The magnetization curve of the spin-(½, 3/2, 3/2) Heisenberg distorted diamond chain with single-ion anisotropy

Each cell n ∈ ℤ has spins aₙ, bₙ and cₙ of lengths ½, 3/2 and 3/2 (ħ = 1), and

H = H₀ − h Sᶻ_total, with H₀ = Σₙ [aₙ·bₙ + cₙ·aₙ₊₁ + 0.25 bₙ·cₙ + 2 (aₙ·cₙ + bₙ·aₙ₊₁) − 0.5 [(bᶻₙ)² + (cᶻₙ)²]].

Bound M, the ground state's Sᶻ per cell, for h ≥ 0.

Bounds on energies, M and h are rounded outwards (lower ones down, upper ones up). Widths come from the printed bounds.

Let e(h) be the ground-state energy per cell. At h = 7, the translates of

K = a₁·b₁ + c₁·a₂ + 0.25 b₁·c₁ + 2 a₁·c₁ + 2 b₁·a₂ − 0.5 (bᶻ₁)² − 0.5 (cᶻ₁)² − 3.5 aᶻ₁ − 3.5 aᶻ₂ − 7 bᶻ₁ − 7 cᶻ₁

add up to H. The lowest sectors of K begin at −15.861 for total Sᶻ = 1 (12 states), −24.543 for 2 (8), −23.500 for 3 (4) and −21.6875 for 4 (1). So e(7) ≥ −24.543.

Below, L ≤ e comes in the same way from clusters of up to seven spins, with optimized weights. These are separate certificates, which are not printed, and L(7) = −24.4325 improves on the bound from K. A matrix-product state with ⟨H₀⟩ ≤ ε and magnetization m (both rounded safely) gives e ≤ U = ε − hm, rounded up. Reversing all spins shows that M ≥ 0 for h > 0. A ground state at h is a trial state at h′, so (h′ − h)M ≤ U(h) − L(h′), and the best h′ on each side gives the last column. A cluster certificate proves M = 3.5 for h > 10.369.

h | ε | m | U | L | proved M
0 | −6.9312 | 2.5 | −6.9312 | −6.955 | within ±2.51
1 | −6.9312 | 2.5 | −9.4312 | −9.4343 | 2.476 to 2.501
2 | −6.9312 | 2.5 | −11.9312 | −11.9333 | 2.4969 to 2.5003
3 | −6.9312 | 2.5 | −14.4312 | −14.4328 | 2.4984 to 2.5004
4 | −6.9312 | 2.5 | −16.9312 | −16.9325 | 2.4989 to 2.5005
5 | −6.9312 | 2.5 | −19.4312 | −19.4323 | 2.4993 to 2.5007
6 | −6.9312 | 2.5 | −21.9312 | −21.9323 | 2.4994 to 2.5010
7 | −6.9312 | 2.5 | −24.4312 | −24.4325 | 2.4996 to 2.5019
8 | −6.9312 | 2.5 | −26.9312 | −26.9331 | 2.4996 to 2.5064
9 | −6.9312 | 2.5 | −29.4312 | −29.4376 | 2.49 to 2.89
10 | −1.0601 | 3.1219 | −32.2791 | −32.316 | 2.84 to 3.41
11 | 2.8125 | 3.5 | −35.6875 | −35.6875 | 3.5

The trial energy −6.9312 − 2.5h exceeds L(1) by at most 0.0031 and L(8) by at most 0.0019, so 2.5 − 0.0031/(h − 1) ≤ M ≤ 2.5 + 0.0019/(8 − h) in between. For 2.25 ≤ h ≤ 6.75, this keeps M within 2.4975 to 2.5016, where 5/2 is 5/7 of saturation. The trial state at h = 0 has, averaged over n, ⟨aᶻₙ⟩ = −0.429, ⟨bᶻₙ⟩ = 1.464, ⟨cᶻₙ⟩ = 1.464, ⟨aₙ·bₙ⟩ = −0.767, ⟨cₙ·aₙ₊₁⟩ = −0.767, ⟨bₙ·cₙ⟩ = 2.224, ⟨aₙ·cₙ⟩ = −0.943, ⟨bₙ·aₙ₊₁⟩ = −0.943, ⟨(bᶻₙ)²⟩ = 2.180 and ⟨(cᶻₙ)²⟩ = 2.180.

At h = 5, the rows 2 and 7 give (−11.9333 + 19.4312)/3 ≤ M ≤ (−19.4312 + 24.4325)/2. That interval depends on the cluster (a run of sites in the order a₁, b₁, c₁, a₂, …) as follows.

best of up to three clusters of each length, by the sum of both L | L(2) | L(7) | M(5) | width, as a part of saturation | time
a₁…a₂ | −12.377 | −24.543 | 2.35 to 2.56 | 6.0% | 0.07 s
b₁…c₂ | −12.002 | −24.756 | 2.47 to 2.67 | 5.7% | 0.3 s
a₁…c₂ | −11.947 | −24.447 | 2.494 to 2.508 | 0.40% | 0.6 s
first table (up to 7 spins) | −11.9333 | −24.4325 | 2.4993 to 2.5007 | 0.040% | 1 s

The rounded table can't prove an exactly flat plateau, but it limits how wide one can be. A state of magnetization M has ⟨H₀⟩ ≥ L + hM for every row of the first table. To be a ground state it must lie at or below every trial energy, which is possible only between the fields listed here for chosen values of M.

M | ⟨H₀⟩ ≥ | lowest h | highest h
1/2 | −6.955 | 0 | (−6.9312 + 6.955)/(2.5 − 0.5) ≤ 0.02
3/2 | −6.955 | 0 | (−6.9312 + 6.955)/(2.5 − 1.5) ≤ 0.03
5/2 | −6.9323 | 0 | (−1.0601 + 6.9323)/(3.1219 − 2.5) ≤ 9.45